Two-electron density-matrix bounds for HPF⁻, (8e, 6o)

The model geometry is Cs, with these bond lengths in Å: P–F 1.73; P–H 1.46. Angle: H–P–F 96°. H is the Coulomb Hamiltonian of 8 electrons in the 6 natural orbitals of a ¹A′ CASSCF/cc-pVDZ solution, with 9 inner orbitals (6 a′, 3 a″) kept full. This finite model is defined by its integrals in double precision, and its lower bounds say nothing about the continuum.

Orbitals (Cs labels; main atomic weights; outer means beyond the valence shells):
1 (a′): mainly s; F 2s 60%, P 3s 30%
2 (a′): mainly s; P 3s 48%, F 2s 30%
3 (a′): F 2p
4 (a′): σ(P–F); F 2p 76%, P 3p 19%
5 (a′): σ*(P–F); P 3p 49%, F 2p 13%, non-valence 28%
6 (a′): outer F p

The determinant Φ with occupations |222200⟩ lies at −440.7280 hartree. E is H's lowest singlet eigenvalue, in millihartree (mEh) from there, and −E will be called the correlation energy. How closely does each positivity condition bound E, and what does it forbid?

Energy bounds are rounded outwards (lower ones down, upper ones up). The gaps and percentages that follow come from the printed numbers, and are rounded down where marked ≥.

⟨H⟩ is linear in the one- and two-electron density matrices (the moments), so its minimum under conditions that every state obeys is a lower bound, here certified in interval arithmetic. The minimizing moments are called the optimum. With annihilators a, occupations n = a†a and their total N, ⟨B†B⟩ ≥ 0 for any linear combination B of monomials aa (D), a†a† (Q) or a†a (G). For aaa (T1) or a†aa (T2), the three-electron terms cancel in ⟨B†B + BB†⟩ ≥ 0. The moments are spin-invariant, and obey the sum rules ⟨X(N − 8)⟩ = ⟨XS_z⟩ = 0 for X = 1 or a†a. So the 8 electrons form 10 singlet and 18 triplet pairs, and the 4 holes 3 and 3. The 372 distinct moments fill blocks of these sizes.
operators | A′
D, Q, spin 0 | 21
D, Q, spin 1 | 15
G, spin 0 | 36
G, spin 1 | 36
T1, spin 1/2 | 70
T1, spin 3/2 | 20
T2, spin 1/2 | 216
T2, spin 3/2 | 90

H couples Φ by V = 209 mEh to a function with occupations |222020⟩ that lies Δ = 2030 above it, so those two alone reach about Δ/2 − √(V² + Δ²/4) = −21. Full CI (105 ¹A′ functions) gives a state Ψ with the leading weights |222200⟩ 0.981, |222020⟩ 0.0080, |221111⟩ 0.0074, |220202⟩ 0.0031 and occupations 2.000, 2.000, 1.986, 1.976, 0.024, 0.014. Ψ proves E ≤ −54.3659 and is numerically exact, so a lower bound's gap to that is its own slack. Among cheaper upper bounds, CISD (45 functions) gives −53.65 and CISDT (85 functions) gives −53.86.

In the ladder, Pauli caps each spin orbital at one electron. An eigenvalue is the least value of a condition's mean square over B with coefficients of norm 1, and the last column has those below −10⁻⁵ of the next two conditions, at each optimum.
conditions | E ≥ | gap | gap over −E | seconds | eigenvalues
D | −6101 | 6046.6341 | 11122% | 0.04 | Q −3.0, G −12
D+Pauli | −3738 | 3683.6341 | 6776% | 0.03 | Q −1.0, G −5.5
DQ | −172.0 | 117.6341 | 216% | 0.05 | G −0.21, T1 −0.088
DG | −60.31 | 5.9441 | 11% | 0.08 | Q −0.0097, T1 −0.0044
DQG | −55.305 | 0.9391 | 1.7% | 0.1 | T1 −0.00044, T2 −0.00076
DQG+T1 | −55.020 | 0.6541 | 1.2% | 0.2 | T2 −0.00028
DQG+T2 | −54.4067 | 0.0408 | 0.075% | 1.2 | –
DQG+T1+T2 | −54.4067 | 0.0408 | 0.075% | 1.2 | –

D alone lets orbital 2 [mainly s] hold 3.95 electrons, and Pauli closes 39% of the D gap.

The D+Pauli optimum violates Q, for example on orbitals 1, 2 [mainly s]. For B = a†₁↑a†₂↑, B†B = (1−n₁↑)(1−n₂↑) = 1 − n₁↑ − n₂↑ + n₁↑n₂↑ has the rounded mean 0.000 in Ψ, but −0.735 in that optimum. In all, Q closes 97% of the D+Pauli gap. Imposing this inequality alone gives E ≥ −3672, or 1.9% of the gain from Q. All of Q on these 2 orbitals gives E ≥ −3056, or 19% of that gain.

The DQ optimum violates G, for example on orbitals 3 [F 2p], 4 [σ(P–F)], 5 [σ*(P–F)] and 6 [outer F p]. Take B₁ = a†₆↑a₃↑, B₂ = a†₅↓a₄↓ and B₃ = a†₄↑a₅↑.
rounded mean of | Ψ | DQ
B₁†B₁ = n₃↑(1−n₆↑) = n₃↑ − n₃↑n₆↑ | 0.993 | 0.967
B₂†B₂ = n₄↓(1−n₅↓) = n₄↓ − n₄↓n₅↓ | 0.988 | 0.967
B₃†B₃ = (1−n₄↑)n₅↑ = n₅↑ − n₄↑n₅↑ | 0.012 | 0.033
B₁†B₂ = a†₃↑a₆↑a†₅↓a₄↓ = −a†₃↑a†₅↓a₆↑a₄↓ | 0.005 | 0.000
B₁†B₃ = a†₃↑a₆↑a†₄↑a₅↑ = −a†₃↑a†₄↑a₆↑a₅↑ | −0.037 | −0.178
B₂†B₃ = a†₄↓a₅↓a†₄↑a₅↑ = a†₄↑a†₄↓a₅↓a₅↑ | −0.089 | −0.181
For B = B₁ + B₂ + 4B₃, the last column gives ⟨B†B⟩ = 0.967 + 0.967 + 16×0.033 + 2×0.000 − 8×0.178 − 8×0.181 = −0.410, against 1.175 in Ψ. In all, G closes 99.2% of the DQ gap. Imposing this 3×3 block alone gives E ≥ −137.5, or 30% of the gain from G. All of G on these 4 orbitals gives E ≥ −56.76, or 99% of that gain.

The DG optimum violates Q, for example on orbitals 2 [mainly s], 4 [σ(P–F)] and 5 [σ*(P–F)]. Take B₁ = a†₅↑a†₅↓, B₂ = a†₄↑a†₄↓ and B₃ = a†₂↑a†₂↓.
rounded mean of | Ψ | DG
B₁†B₁ = (1−n₅↑)(1−n₅↓) = 1 − n₅↑ − n₅↓ + n₅↑n₅↓ | 0.9840 | 0.9832
B₂†B₂ = (1−n₄↑)(1−n₄↓) = 1 − n₄↑ − n₄↓ + n₄↑n₄↓ | 0.0081 | 0.0087
B₃†B₃ = (1−n₂↑)(1−n₂↓) = 1 − n₂↑ − n₂↓ + n₂↑n₂↓ | 0.0002 | 0.0007
B₁†B₂ = a₅↓a₅↑a†₄↑a†₄↓ = a†₄↑a†₄↓a₅↓a₅↑ | −0.0890 | −0.0941
B₁†B₃ = a₅↓a₅↑a†₂↑a†₂↓ = a†₂↑a†₂↓a₅↓a₅↑ | −0.0134 | −0.0349
B₂†B₃ = a₄↓a₄↑a†₂↑a†₂↓ = a†₂↑a†₂↓a₄↓a₄↑ | 0.0012 | −0.0004
For B = B₁ + 6B₂ + 6B₃, the last column gives ⟨B†B⟩ = 0.9832 + 36×0.0087 + 36×0.0007 − 12×0.0941 − 12×0.0349 − 72×0.0004 = −0.2552, against 0.1404 in Ψ. In all, Q closes 84% of the DG gap. Imposing this 3×3 block alone gives E ≥ −59.70, or 12% of the gain from Q. All of Q on these 3 orbitals gives E ≥ −59.55, or 15% of that gain.

The DQG optimum violates T1, for example on orbitals 3 [F 2p], 4 [σ(P–F)], 5 [σ*(P–F)] and 6 [outer F p]. Take B₁ = a₅↓a₄↑a₃↑ and B₂ = a₆↑a₃↓a₃↑ (braces are anticommutators).
rounded mean of | Ψ | DQG
{B₁†, B₁} = n₃↑n₄↑n₅↓ + (1−n₃↑)(1−n₄↑)(1−n₅↓) = 1 − n₃↑ − n₄↑ − n₅↓ + n₃↑n₄↑ + n₃↑n₅↓ + n₄↑n₅↓ | 0.00300 | 0.00285
{B₂†, B₂} = n₃↑n₃↓n₆↑ + (1−n₃↑)(1−n₃↓)(1−n₆↑) | 0.00026 | 0.00002
{B₁†, B₂} = [n₃↑ + (1−n₃↑)]a†₄↑a†₅↓a₆↑a₃↓ = a†₄↑a†₅↓a₆↑a₃↓ | 0.00063 | 0.00061
In the last column the cross term's size exceeds the Cauchy–Schwarz limit √(0.00285×0.00002) = 0.00024. For B = B₁ − 3B₂, ⟨B†B + BB†⟩ = 0.00285 + 9×0.00002 − 6×0.00061 = −0.00063, against 0.00156 in Ψ. In all, T1 closes 30% of the DQG gap. Imposing this 2×2 block alone gives E ≥ −55.293, or 4.2% of the gain from T1. All of T1 on these 4 orbitals gives E ≥ −55.264, or 14% of that gain.

The DQG optimum violates T2, for example on orbitals 3 [F 2p], 5 [σ*(P–F)] and 6 [outer F p]. For B = a†₅↓a₆↑a₃↑, {B†, B} = n₃↑(1−n₅↓)n₆↑ + (1−n₃↑)n₅↓(1−n₆↑) = n₅↓ − n₃↑n₅↓ + n₃↑n₆↑ − n₅↓n₆↑ has the mean 0.00025 in Ψ, but −0.00007 in that optimum. In all, T2 closes 96% of the DQG gap. Imposing this inequality alone gives E ≥ −55.295, or 1.1% of the gain from T2. All of T2 on these 3 orbitals gives E ≥ −55.263, or 4.7% of that gain.

The DQG+T1 optimum violates T2, for example on orbitals 4 [σ(P–F)], 5 [σ*(P–F)] and 6 [outer F p]. Take B₁ = a†₆↓a₆↑a₅↑ and B₂ = a†₄↓a₅↑a₄↑.
rounded mean of | Ψ | DQG+T1
{B₁†, B₁} = n₅↑n₆↑(1−n₆↓) + (1−n₅↑)(1−n₆↑)n₆↓ = n₆↓ + n₅↑n₆↑ − n₅↑n₆↓ − n₆↑n₆↓ | 0.002723 | 0.002770
{B₂†, B₂} = n₄↑(1−n₄↓)n₅↑ + (1−n₄↑)n₄↓(1−n₅↑) | 0.000230 | 0.000215
{B₁†, B₂} = −[n₅↑ + (1−n₅↑)]a†₄↓a†₆↑a₆↓a₄↑ = −a†₄↓a†₆↑a₆↓a₄↑ | −0.000774 | −0.000831
In the last column the cross term's size exceeds the Cauchy–Schwarz limit √(0.002770×0.000215) = 0.000772. For B = B₁ + 3B₂, ⟨B†B + BB†⟩ = 0.002770 + 9×0.000215 − 6×0.000831 = −0.000281, against 0.000149 in Ψ. In all, T2 closes 94% of the DQG+T1 gap. Imposing this 2×2 block alone gives E ≥ −55.014, or 1.0% of the gain from T2. All of T2 on these 3 orbitals gives E ≥ −55.011, or 1.5% of that gain.

The optima's moments, here and above, are uncertified. In this selection, n with no arrow counts both spins, and S is an orbital's spin.
rounded mean of | Ψ | DQG+T1+T2 | DQG+T1 | DQG | DQ
n₁ | 2.000 | 2.000 | 2.000 | 2.000 | 2.000
n₂ | 2.000 | 2.000 | 1.999 | 1.999 | 1.999
n₃ | 1.986 | 1.986 | 1.985 | 1.985 | 1.934
n₄ | 1.976 | 1.976 | 1.976 | 1.976 | 1.934
n₅ | 0.024 | 0.024 | 0.025 | 0.025 | 0.067
n₆ | 0.014 | 0.014 | 0.015 | 0.015 | 0.066
a†₅↑a†₅↓a₄↓a₄↑ | −0.089 | −0.089 | −0.090 | −0.092 | −0.181
a†₆↑a†₆↓a₃↓a₃↑ | −0.056 | −0.057 | −0.058 | −0.059 | −0.181
a†₅↑a†₅↓a₂↓a₂↑ | −0.013 | −0.013 | −0.014 | −0.015 | −0.017
S₃·S₆ | −0.005 | −0.005 | −0.005 | −0.005 | 0.000

So −54.4067 ≤ E ≤ −54.3659. CISD provably holds at least 53.65/55.305 ≥ 97.0% of the correlation energy by DQG, and 53.65/54.4067 ≥ 98.6% by DQG+T1+T2.